Building a superpotential for a spiked oscillator, one function at a time

In the continuum in three dimensions, H = −∇² + V(r) (ħ = 1, mass ½), with V(r) = r² + 10/r^(3/2). Bound the lowest level E with ℓ = 0 and with ℓ = 1 by factorizing H. Errors are relative to the kinetic energy.

Bounds are rounded outwards (lower ones down, upper ones up). Errors come from the printed numbers, unless stated otherwise.

For ℓ = 0 and any φ(r), let A = d/dr − 1/r + φ. On reduced radial functions H = A†A + L, where L = V + φ′ + 2φ/r − φ², so E ≥ inf L (Barta), as A†A ≥ 0. If the solution of Au = 0 has a finite norm and energy, it gives the upper bound ⟨L⟩. Maximizing inf L is a convex problem. Of 33 candidate terms, each step adds the one that does best and can be rounded and proved in interval arithmetic, with near ties going to the shorter formula. A few of the others, picked by rank, are compared with it, using unrounded and uncertified optima. The tables give each step's bounds, L at a few radii, and the time to round and prove the lower bound. Errors are measured from the middle of the node count's interval.

1. Alone, r leaves an error of 127%. Using r/√(25 + r²) instead would make it about the same, and using r/(25 + r²) instead would make it 1.1 times as large. With φ = 0.4r, L = 10/r^(3/2) + 1.2 + 0.84r² ≥ 8.04, tightest at r ≈ 1.9. Here u = r exp(−0.2r²).
2. Adding r/(0.25 + r²) removes 98% of the error. That gain would be 98% as large with 1/(0.5 + r), 51% with a constant and 24% with 1/r^(3/4). With φ = 0.983r − 2.736r/(0.25 + r²), L = 10/r^(3/2) + 2.949 + 0.033711r² − 8.208/(0.25 + r²) + 5.378976r²/(0.25 + r²) − 2.013696r²/(0.25 + r²)² ≥ 9.3, tightest at r ≈ 1.4 and 2.5. Here u = r (0.25 + r²)^(1.368) exp(−0.4915r²).
3. Adding r e^(−4r²) removes 21% of the error. That gain would be about as large with 1/r^(3/4), 16% with r/√(1 + r²) and under 1% with 1/√r. With φ = 0.985r − 2.75r/(0.25 + r²) − 4r e^(−4r²), L = 10/r^(3/2) + 2.955 + 0.029775r² − 8.25/(0.25 + r²) + 5.4175r²/(0.25 + r²) − 2.0625r²/(0.25 + r²)² − 12e^(−4r²) + 39.88r²e^(−4r²) − 22r²e^(−4r²)/(0.25 + r²) − 16r²e^(−8r²) ≥ 9.305, tightest at r ≈ 1.5 and 2.6.
4. Adding e^(−2r) removes 42% of the error. That gain would be 98% as large with r/(1 + r²). With φ = 0.975r − 2.694r/(0.25 + r²) − 2.4r e^(−4r²) − 0.74e^(−2r), φ′ = 0.975 + 10.776(1 + 2r)(2r − 1)/(1 + 4r²)² + 2.4(8r² − 1)e^(−4r²) + 1.48e^(−2r) and L ≥ 9.313, tightest at r ≈ 1.3 and 2.3.
5. Adding 1/(0.5 + r) removes 74% of the error. That gain would be 89% as large with r e^(−2r). The term r/(0.25 + r²) drops out. With φ = r − 0.6r e^(−4r²) − 1.05e^(−2r) − 3.285/(0.5 + r), φ′ = 1 + 0.6(8r² − 1)e^(−4r²) + 2.1e^(−2r) + 13.14/(1 + 2r)² and L ≥ 9.3213, tightest at r ≈ 1.3 and 2.2.

A validated node count gives 9.324173 < E < 9.324174, with a kinetic energy near 1.01.
step | lower | error | upper | error | L(0.8) | L(1.4) | L(1.9) | L(2.5) | L(3) | time
1 | 8.04 | 127% | 11.31 | 197% | 15.71 | 8.88 | 8.05 | 8.98 | 10.68 | 4 ms
2 | 9.3 | 2.4% | 9.3315 | 0.73% | 9.965 | 9.300 | 9.305 | 9.301 | 9.311 | 40 ms
3 | 9.305 | 1.9% | 9.3257 | 0.15% | 9.670 | 9.312 | 9.310 | 9.306 | 9.310 | 60 ms
4 | 9.313 | 1.1% | 9.3253 | 0.11% | 9.370 | 9.314 | 9.321 | 9.315 | 9.345 | 0.1 s
5 | 9.3213 | 0.28% | 9.32428 | 0.011% | 9.3296 | 9.3218 | 9.3223 | 9.3231 | 9.3317 | 0.1 s

Refitting without one term multiplies the final unrounded error by 400 (r), 2.1 (r e^(−4r²)), 18 (e^(−2r)) and 210 (1/(0.5 + r)).

For ℓ = 1, L = V + φ′ + 4φ/r − φ².

1. Alone, r leaves an error of 53%. Using r/√(25 + r²) instead would make it 1.1 times as large, and using r/(25 + r²) instead would make it 1.2 times as large. With φ = 0.6r, L = 10/r^(3/2) + 3 + 0.64r² ≥ 9.09, tightest at r ≈ 2.0. Here u = r² exp(−0.3r²).
2. Adding 1/(0.5 + r) removes 99% of the error. That gain would be 99.7% as large with r/(0.25 + r²). With φ = 0.9998r − 2.482/(0.5 + r), L = 10/r^(3/2) + 4.999 + 0.00039996r² − 9.928/(r(0.5 + r)) + 4.9630072r/(0.5 + r) − 3.678324/(0.5 + r)² ≥ 9.9318, tightest at r ≈ 1.8 and 5.1. Here u = r² (0.5 + r)^(2.482) exp(−0.4999r²).
3. Adding r/(1 + r²) removes 80% of the error. That gain would be 90% as large with e^(−2r). With φ = 0.998r − 2.69/(0.5 + r) + 0.208r/(1 + r²), L = 10/r^(3/2) + 4.99 + 0.003996r² − 10.76/(r(0.5 + r)) + 5.36924r/(0.5 + r) + 1.04/(1 + r²) − 0.415168r²/(1 + r²) − 4.5461/(0.5 + r)² + 1.11904r/((0.5 + r)(1 + r²)) − 0.459264r²/(1 + r²)² ≥ 9.9386, tightest at r ≈ 1.3 and 2.3.

A validated node count gives 9.9403425 < E < 9.9403426, with a kinetic energy near 1.60.
step | lower | error | upper | error | L(0.9) | L(1.5) | L(2) | L(2.6) | L(3) | time
1 | 9.09 | 53% | 10.38 | 27% | 15.23 | 9.88 | 9.10 | 9.71 | 10.68 | 6 ms
2 | 9.9318 | 0.53% | 9.94054 | 0.012% | 10.146 | 9.9366 | 9.9324 | 9.9350 | 9.9353 | 30 ms
3 | 9.9386 | 0.11% | 9.940366 | 0.0015% | 9.9706 | 9.9390 | 9.9390 | 9.9392 | 9.9417 | 80 ms

At step 3 the dual optimum (uncertified), the lowest-energy distribution that these terms can't rule out, puts probabilities 0.29 and 0.71 at r ≈ 1.33 and 2.37. Its ⟨r⟩ ≈ 2.07 and ⟨V⟩ ≈ 8.34 compare with the true 2.06 and 8.34.

These factorizations alone put the excitation energy between 0.6143 and 0.6191.